The order of the levels of a model metal cluster of 138 electrons with a raised centre

In the continuum in three dimensions, H = −½∇² + V(r) in atomic units, with V(r) = −0.22/(1 + e^((r − 21)/0.8)) + 0.05e^(−0.01r²). The parameters are round model values. A level's label starts with its number of radial nodes plus one. In what order do the bound levels come, as 138 spin-½ particles fill them, and how short a proof does each step have?

Bounds are rounded outwards (lower ones down, upper ones up), and each staircase's heights away from the curve that it bounds, sometimes with an extra margin. Gaps between levels come from the printed numbers.

At a fixed energy ε, the reduced radial function obeys w″ = Qw, with Q = ℓ(ℓ + 1)/r² + 2(V − ε). By Sturm's theorem its zeros count the sector's levels below ε, and raising Q can only remove zeros. So a staircase above Q can prove that one level is below ε, and a staircase below Q that the next is above. The table lists consecutive levels from a validated integration, leaving out the deepest, with the running number of states. It then gives the gap to the next level, between the middles of their intervals and relative to the lower one's binding energy, a separating ε, and the fewest steps found for the two staircases, with at most 60 each and round radii.

level | E between | states | gap | ε | steps
2p | −0.1410 and −0.1409 | 58 | 12% | −0.132 | 15 + 9
1h | −0.12373 and −0.12372 | 80 | 2.4% | – | none found
2d | −0.12078 and −0.12077 | 90 | 10% | −0.115 | 27 + 11
3s | −0.10856 and −0.10855 | 92 | 7.1% | −0.105 | 24 + 24
1i | −0.10083 and −0.10082 | 118 | 3.3% | – | none found
2f | −0.09753 and −0.09752 | 132 | 16% | −0.09 | 23 + 21
3p | −0.08204 and −0.08203 | 138 | 7.8% | – | none found
1j | −0.07562 and −0.07561 | 168 | 5.2% | – | none found
2g | −0.07171 and −0.07170 | 186 | 25% | −0.063 | 22 + 22
3d | −0.05386 and −0.05385 | 196 | – | – | –
In this model the 138 particles close the 3p shell, at least 0.00641 below 1j.

Two of these pairs of staircases are written out below. On a step of height ±k², let a be k times its length. Then y = w′/w becomes k(y + k tanh a)/(k + y tanh a) for +k², and k(y − k tan a)/(k + y tan a) for −k². w starts at zero, and the last step adds a zero if it's entered with y < −k. A wall is an infinitely high step, which starts w at zero or ends the count. Each row gives the radius where a step ends, its height (proved in interval arithmetic), a, the new y and the zeros so far. The proof itself uses unrounded a and y.

For 2p < −0.132, Q = 2/r² + 0.264 − 0.44/(1 + e^(1.25(r − 21))) + 0.1e^(−0.01r²), and a staircase above Q must give at least two zeros:
r | height | a | y | zeros
1.7 | wall | – | ∞ | 0
3.1 | 0.614 | 1.097 | 0.9802 | 0
4.4 | 0.123 | 0.4559 | 0.5153 | 0
5.6 | 0.01 | 0.1200 | 0.3264 | 0
6.6 | −0.039 | 0.1975 | 0.2156 | 0
7.6 | −0.065 | 0.2550 | 0.1222 | 0
8.8 | −0.085 | 0.3499 | 0.01372 | 0
10 | −0.104 | 0.3870 | −0.1157 | 0
14.5 | −0.119 | 1.552 | 1.095 | 1
18 | −0.154 | 1.373 | −0.05801 | 1
19 | −0.134 | 0.3661 | −0.2112 | 1
20 | −0.071 | 0.2665 | −0.3623 | 1
20.5 | −0.016 | 0.06325 | −0.4523 | 1
21.5 | 0.116 | 0.3406 | −0.6034 | 1
∞ | 0.267 | – | k ≈ 0.5167 | 2

For 1h > −0.132, Q = 30/r² + 0.264 − 0.44/(1 + e^(1.25(r − 21))) + 0.1e^(−0.01r²), and a staircase below Q must give no zeros:
r | height | a | y | zeros
10.5 | 0.1293 | 3.776 | 0.3600 | 0
12.5 | 0.0369 | 0.3842 | 0.2552 | 0
14 | −0.0088 | 0.1407 | 0.1746 | 0
15 | −0.0319 | 0.1786 | 0.1210 | 0
16 | −0.0503 | 0.2243 | 0.06219 | 0
19.5 | −0.0694 | 0.9220 | −0.2175 | 0
20.5 | −0.0364 | 0.1908 | −0.3262 | 0
21.5 | 0.0502 | 0.2241 | −0.4076 | 0
∞ | 0.1764 | – | k ≈ 0.4200 | 0

For 2d < −0.115, Q = 6/r² + 0.23 − 0.44/(1 + e^(1.25(r − 21))) + 0.1e^(−0.01r²), and a staircase above Q must give at least two zeros:
r | height | a | y | zeros
2.25 | wall | – | ∞ | 0
3.5 | 1.071 | 1.294 | 1.203 | 0
4.4 | 0.369 | 0.5467 | 0.7580 | 0
5.1 | 0.183 | 0.2994 | 0.5823 | 0
5.8 | 0.098 | 0.2191 | 0.4638 | 0
6.4 | 0.04 | 0.1200 | 0.3819 | 0
7 | 0.003 | 0.03286 | 0.3122 | 0
7.5 | −0.026 | 0.08062 | 0.2587 | 0
8 | −0.046 | 0.1072 | 0.2085 | 0
8.6 | −0.063 | 0.1506 | 0.1514 | 0
9.2 | −0.081 | 0.1708 | 0.09369 | 0
9.8 | −0.096 | 0.1859 | 0.03351 | 0
10.5 | −0.109 | 0.2311 | −0.04315 | 0
11 | −0.122 | 0.1746 | −0.1071 | 0
12 | −0.13 | 0.3606 | −0.2737 | 0
15 | −0.144 | 1.138 | 1.947 | 1
16 | −0.172 | 0.4147 | 0.5753 | 1
18 | −0.177 | 0.8414 | 0.04134 | 1
18.5 | −0.17 | 0.2062 | −0.04396 | 1
19 | −0.157 | 0.1981 | −0.1263 | 1
19.5 | −0.133 | 0.1823 | −0.2068 | 1
20 | −0.095 | 0.1541 | −0.2843 | 1
20.5 | −0.04 | 0.1000 | −0.3550 | 1
21 | 0.025 | 0.07906 | −0.4162 | 1
21.5 | 0.091 | 0.1508 | −0.4676 | 1
22.5 | 0.185 | 0.4301 | −0.5244 | 1
∞ | 0.239 | – | k ≈ 0.4889 | 2

For 3s > −0.115, Q = 0.23 − 0.44/(1 + e^(1.25r − 26.25)) + 0.1e^(−0.01r²), and a staircase below Q must give at most two zeros:
r | height | a | y | zeros
4 | −0.125 | 1.414 | 0.05582 | 0
5.6 | −0.137 | 0.5922 | −0.1754 | 0
7.3 | −0.152 | 0.6628 | −0.7394 | 0
13 | −0.192 | 2.498 | −0.1811 | 1
19 | −0.202 | 2.697 | 0.02789 | 2
20 | −0.174 | 0.4171 | −0.1524 | 2
20.5 | −0.111 | 0.1666 | −0.2258 | 2
21 | −0.056 | 0.1183 | −0.2865 | 2
21.5 | 0.011 | 0.05244 | −0.3279 | 2
22.5 | 0.077 | 0.2775 | −0.3716 | 2
∞ | 0.172 | – | k ≈ 0.4147 | 2